14 spin-polarized electrons on Haldane's sphere at 2l = 21 with V₃ repulsion

N = 14 spin-polarized electrons share the 22 orbitals of one Landau level on a sphere, a finite shell with l = 21/2. That is the value 2l = (3/2) N of the conjugate Laughlin ν = 2/3 state. With n_m the number of pairs of angular momentum 2l − m (m odd), and Haldane's pseudopotentials V_m as coefficients,
H = n₃.
Bound the ground-state energy E.

After allowing for any numerical error, bounds are rounded outwards (lower ones down, upper ones up), and the certificate's constant down. Gaps come from the printed numbers.

The 11 numbers n_m ≥ 0 sum to 91. Spread evenly over the pair states they give 14.58, the mean energy of all 319,770 states. The occupations 1110001100011111111100 of the L_z orbitals give E ≤ 12.29. An unrestricted determinant (0.1 s) gives E ≤ 11.82. The best vector in 8,512 occupation states (2 s) gives E ≤ 11.15. Gaps to the best upper bound are given as shares of the 3.43 gained below that mean.

Minimizing ⟨H⟩ over mean n_m, under conditions that every state obeys, bounds E from below. The rank-k density multipole has the square G_k = 14 + 2 Σ R_k(m) n_m ≥ 0, where the 6j symbol in R_k(m) = 22(−1)^m{21/2 21/2 21−m; 21/2 21/2 k} makes it a polynomial in x = (21 − m)(22 − m)/241.5 − 1: R₁ = x, R₂ = (483 x² + 2 x − 161)/320. The eight holes form h_m = n_m − (3/11) w_m ≥ 0 pairs in a channel of w_m states, so n₁ ≥ 123/11, n₃ ≥ 111/11, n₅ ≥ 9 and so on.
The G_k with k ≤ 6 leave the bound at the trivial 0.
With G₁, …, G₈ alone, the minimum 4.25 has n₁ ≈ 18.54, n₃ ≈ 4.25, n₅ ≈ 18.49, n₇ ≈ 1.95, n₉ ≈ 28.34, n₁₃ ≈ 13.48, n₁₅ ≈ 5.07 and n₂₁ ≈ 0.876, where R₈ ≈ −0.204, −0.116, −0.006, 0.223, −0.280, 0.336, −0.103, 1.000 and G₁ = G₂ = G₄ = G₅ = G₆ = G₇ = G₈ = 0. Dually, with rounded multipliers, every V_m ≥ 0.3214 + 0.6690 R₁ + 0.3723 R₂ + 0.0474 R₄ + 0.5076 R₅ + 0.8257 R₆ + 0.7697 R₇ + 0.3794 R₈, and Σ R_k n_m ≥ −7, so E ≥ 91·0.3214 − 7·3.5711 ≥ 4.24.
Each row gives the bound, and the multipole that its minimum violates most, both from unrounded n_m.
conditions | E ≥ | gap | worst multipole | time
G_k, k ≤ 6 | 0.00 | 325% | G₇ = −45 | <1 ms
G_k, k ≤ 8 | 4.25 | 201% | G₁₂ = −16 | 1 ms
G_k, k ≤ 10 | 4.25 | 201% | G₁₂ = −16 | 2 ms
G_k, k ≤ 12 | 4.73 | 187% | G₁₇ = −2.5 | 2 ms
G_k, k ≤ 16 | 4.73 | 187% | G₁₇ = −2.5 | 3 ms
G_k, k ≤ 20 | 4.91 | 182% | all ≥ 0 | 3 ms
all G_k, holes | 10.09 | 31% | all ≥ 0 | 10 ms

A rounded certificate for the full linear program subtracts
h₃
from H, leaving the constant 10.0909 and pair energies ≥ 0.0000. So E ≥ 0 + 10.0909 ≥ 10.09. The best trial state's excess of 1.06 over that sits, by unrounded values, in h₃ (100%).

For cubic O, O†O + OO† has no three-body part, so it constrains the n_m too. Its positivity for O = a†a†a† (T1: 27 blocks up to 4×4, 50 ms) leaves the bound as it is. Adding O = a†a†a (T2: 31 blocks up to 11×11, 70 ms) leaves the bound as it is. In all, 10.09 ≤ E ≤ 11.15.

The mean n_m for m ≤ 19 at each optimum, and the structure factor from all the unrounded n_m (uncertified):
m | x | spread evenly | linear program | best trial
1 | 0.74 | 16.15 | 15.22 | 15.18
3 | 0.42 | 14.58 | 10.09 | 11.15
5 | 0.13 | 13.00 | 13.31 | 14.94
7 | −0.13 | 11.42 | 15.69 | 11.52
9 | −0.35 | 9.85 | 14.05 | 12.07
11 | −0.54 | 8.27 | 5.73 | 8.83
13 | −0.70 | 6.70 | 4.64 | 6.71
15 | −0.83 | 5.12 | 7.49 | 5.26
17 | −0.92 | 3.55 | 2.45 | 3.24
19 | −0.98 | 1.97 | 1.47 | 1.70
G_k/14 for k = 1, …, 12, linear program: 0, 0, 0.85, 0.91, 0, 0, 0.71, 0.44, 0.27, 0.96, 0.32, 0.61.
Best trial: 0.01, 0.15, 0.78, 0.53, 0.34, 0.28, 0.30, 0.38, 0.62, 0.71, 0.45, 0.33.

With the same H and other fluxes:
2l | E ≥ | E ≤
19 | 13.19 | 13.29
20 | 11.66 | 12.23
21 | 10.09 | 11.15
22 | 8.89 | 10.11
The cusp E(20) + E(22) − 2E(21) lies between −1.75 and 2.16, which leaves its sign open.